Mean-field theory and entanglement in the Ising model in a tilted field on an open chain of three sites

Each site has a spin ½ with Pauli matrices X, Y, Z, and a string is a product of these. Is the lowest energy of a product of single-site states also a lower bound on the lowest eigenvalue E₀?
  (a) H = 3Z₁Z₂ + 3Z₂Z₃ − 3X₁ − 4X₂ − 3X₃ − 2Z₁ − Z₂ − 2Z₃
  (b) H = 2Z₁Z₂ + 2Z₂Z₃ − 3X₁ − 3X₂ − 3X₃ − Z₁ − Z₂ − Z₃
  (c) H = 3Z₁Z₂ + 3Z₂Z₃ − 4X₁ − 4X₂ − 4X₃ − Z₁ − 2Z₂ − Z₃

Bounds are rounded outwards (lower ones down, upper ones up). Percentages come from the rounded numbers as printed.

(a) Such a product, with Bloch vectors (xᵢ, yᵢ, zᵢ), has the energy E = 3z₁z₂ + 3z₂z₃ − 3x₁ − 4x₂ − 3x₃ − 2z₁ − z₂ − 2z₃. Each vector has length at most 1, so with one Lagrange multiplier for each site,
  L = (16/3)(x₁² + z₁²) + (17/3)(x₂² + z₂²) + (16/3)(x₃² + z₃²) ≤ 49/3,
and completing the squares gives
  2E + L + 12537/1496 = (1/48)(16x₁ − 9)² + (1/48)(16x₃ − 9)² + (1/51)(17x₂ − 12)² + (1/48)(16z₁ + 9z₂ − 6)² + (1/48)(9z₂ + 16z₃ − 6)² + (5/264)(11z₂ + 6)².
So every product of single-site states, and every mixture of them, has E ≥ −(49/3 + 12537/1496)/2 ≥ −12.3569.

Now allow entanglement, and take the state (unnormalized, with Z = 1 on ↑):
  3|↑↑↑⟩ + 2|↑↑↓⟩ + 7|↑↓↑⟩ + 2|↑↓↓⟩ + 2|↓↑↑⟩ + 2|↓↑↓⟩ + 2|↓↓↑⟩ + |↓↓↓⟩ on sites 1, 2 and 3, with ⟨X₁⟩ = ⟨X₃⟩ = 52/79, ⟨Z₁⟩ = ⟨Z₃⟩ = 53/79, ⟨X₂⟩ = 62/79, ⟨Z₂⟩ = −37/79, ⟨Z₁Z₂⟩ = ⟨Z₂Z₃⟩ = −43/79
This gives ⟨H⟩ = 3·(−43/79) + 3·(−43/79) − 3·(52/79) − 4·(62/79) − 3·(52/79) − 2·(53/79) + 37/79 − 2·(53/79) = −993/79 ≤ −12.5696. That is 1.7% deeper than the bound on products. So mean-field theory gives no lower bound, and every ground state is entangled.

On any set of mutually anticommuting strings P, Σ⟨P⟩² ≤ 1, because the operator Σ⟨P⟩P has the mean Σ⟨P⟩² and squares to that same number. These inequalities can be added with weights. The weighted sets
  6 × {X₁, Z₁}
  3 × {X₂, Z₂}
  4 × {Z₁Z₂, X₁}
  5 × {Z₁Z₂, X₂}
  6 × {X₃, Z₃}
  5 × {Z₂Z₃, X₂}
  4 × {Z₂Z₃, X₃}
add up to 9⟨Z₁Z₂⟩² + 9⟨Z₂Z₃⟩² + 10⟨X₁⟩² + 13⟨X₂⟩² + 10⟨X₃⟩² + 6⟨Z₁⟩² + 3⟨Z₂⟩² + 6⟨Z₃⟩² ≤ 33. By Cauchy–Schwarz, with each squared coupling divided by its coefficient in that sum,
  ⟨H⟩² ≤ 33·(9/9 + 9/9 + 9/10 + 16/13 + 9/10 + 4/6 + 1/3 + 4/6) = 14366/65,
so all states have ⟨H⟩ ≥ −14.8666.

Hence −14.8666 ≤ E₀ ≤ −12.5696, a gap of 18% of the trial energy's depth below the spectrum's mean (at 0). Numerically (uncertified) E₀ ≈ −12.6317, so the lower bound has 97% of the slack.

(b) Here E = 2z₁z₂ + 2z₂z₃ − 3x₁ − 3x₂ − 3x₃ − z₁ − z₂ − z₃. With
  L = 4(x₁² + z₁²) + 4(x₂² + z₂²) + 4(x₃² + z₃²) ≤ 12,
we have
  2E + L + 29/4 = (1/4)(4x₁ − 3)² + (1/4)(4x₂ − 3)² + (1/4)(4x₃ − 3)² + (1/4)(4z₁ + 2z₂ − 1)² + (1/4)(2z₂ + 4z₃ − 1)² + 2z₂².
So every product of single-site states has E ≥ −(12 + 29/4)/2 = −77/8 = −9.625.

Now allow entanglement, and take the state:
  4|↑↑↑⟩ + 4|↑↑↓⟩ + 6|↑↓↑⟩ + 3|↑↓↓⟩ + 4|↓↑↑⟩ + 4|↓↑↓⟩ + 3|↓↓↑⟩ + 2|↓↓↓⟩ on sites 1, 2 and 3, with ⟨X₁⟩ = ⟨X₂⟩ = ⟨X₃⟩ = 56/61, ⟨Z₁⟩ = ⟨Z₃⟩ = 16/61, ⟨Z₂⟩ = 3/61, ⟨Z₁Z₂⟩ = ⟨Z₂Z₃⟩ = −16/61
This gives ⟨H⟩ = 2·(−16/61) + 2·(−16/61) − 3·(56/61) − 3·(56/61) − 3·(56/61) − 16/61 − 3/61 − 16/61 = −603/61 ≤ −9.8852. That is 2.7% deeper than the bound on products, so the ground state is entangled.

The weighted sets
  3 × {X₁, Z₁}
  3 × {X₂, Z₂}
  4 × {Z₁Z₂, X₁}
  2 × {Z₁Z₂, X₂}
  3 × {X₃, Z₃}
  2 × {Z₂Z₃, X₂}
  4 × {Z₂Z₃, X₃}
add up to 6⟨Z₁Z₂⟩² + 6⟨Z₂Z₃⟩² + 7⟨X₁⟩² + 7⟨X₂⟩² + 7⟨X₃⟩² + 3⟨Z₁⟩² + 3⟨Z₂⟩² + 3⟨Z₃⟩² ≤ 21. By Cauchy–Schwarz,
  ⟨H⟩² ≤ 21·(4/6 + 4/6 + 9/7 + 9/7 + 9/7 + 1/3 + 1/3 + 1/3) = 130,
so all states have ⟨H⟩ ≥ −√130 ≥ −11.4018.

Hence −11.4018 ≤ E₀ ≤ −9.8852, a gap of 15% of the trial energy's depth below the spectrum's mean (at 0). Numerically E₀ ≈ −9.9203, so the lower bound has 98% of the slack.

(c) Here E = 3z₁z₂ + 3z₂z₃ − 4x₁ − 4x₂ − 4x₃ − z₁ − 2z₂ − z₃. With
  L = 5(x₁² + z₁²) + 6(x₂² + z₂²) + 5(x₃² + z₃²) ≤ 16,
we have
  2E + L + 146/15 = (2/3)(3x₂ − 2)² + (1/5)(5x₁ − 4)² + (1/5)(5x₃ − 4)² + (1/5)(5z₁ + 3z₂ − 1)² + (1/5)(3z₂ + 5z₃ − 1)² + (4/15)(3z₂ − 1)².
So every product of single-site states has E ≥ −(16 + 146/15)/2 = −193/15 ≥ −12.8667.

Now allow entanglement, and take the state:
  4|↑↑↑⟩ + 5|↑↑↓⟩ + 5|↑↓↑⟩ + 3|↑↓↓⟩ + 5|↓↑↑⟩ + 6|↓↑↓⟩ + 3|↓↓↑⟩ + 2|↓↓↓⟩ on sites 1, 2 and 3, with ⟨X₁⟩ = ⟨X₃⟩ = 142/149, ⟨Z₁⟩ = ⟨Z₃⟩ = 1/149, ⟨X₂⟩ = 124/149, ⟨Z₂⟩ = 55/149, ⟨Z₁Z₂⟩ = ⟨Z₂Z₃⟩ = −41/149
This gives ⟨H⟩ = 3·(−41/149) + 3·(−41/149) − 4·(142/149) − 4·(124/149) − 4·(142/149) − 1/149 − 2·(55/149) − 1/149 = −1990/149 ≤ −13.3557. That is 3.8% deeper than the bound on products, so the ground state is entangled.

The weighted sets
  3 × {X₁, Z₁}
  6 × {X₂, Z₂}
  7 × {Z₁Z₂, X₁}
  2 × {Z₁Z₂, X₂}
  3 × {X₃, Z₃}
  2 × {Z₂Z₃, X₂}
  7 × {Z₂Z₃, X₃}
add up to 9⟨Z₁Z₂⟩² + 9⟨Z₂Z₃⟩² + 10⟨X₁⟩² + 10⟨X₂⟩² + 10⟨X₃⟩² + 3⟨Z₁⟩² + 6⟨Z₂⟩² + 3⟨Z₃⟩² ≤ 30. By Cauchy–Schwarz,
  ⟨H⟩² ≤ 30·(9/9 + 9/9 + 16/10 + 16/10 + 16/10 + 1/3 + 4/6 + 1/3) = 244,
so all states have ⟨H⟩ ≥ −2√61 ≥ −15.6205.

Hence −15.6205 ≤ E₀ ≤ −13.3557, a gap of 17% of the trial energy's depth below the spectrum's mean (at 0). Numerically E₀ ≈ −13.4027, so the lower bound has 98% of the slack.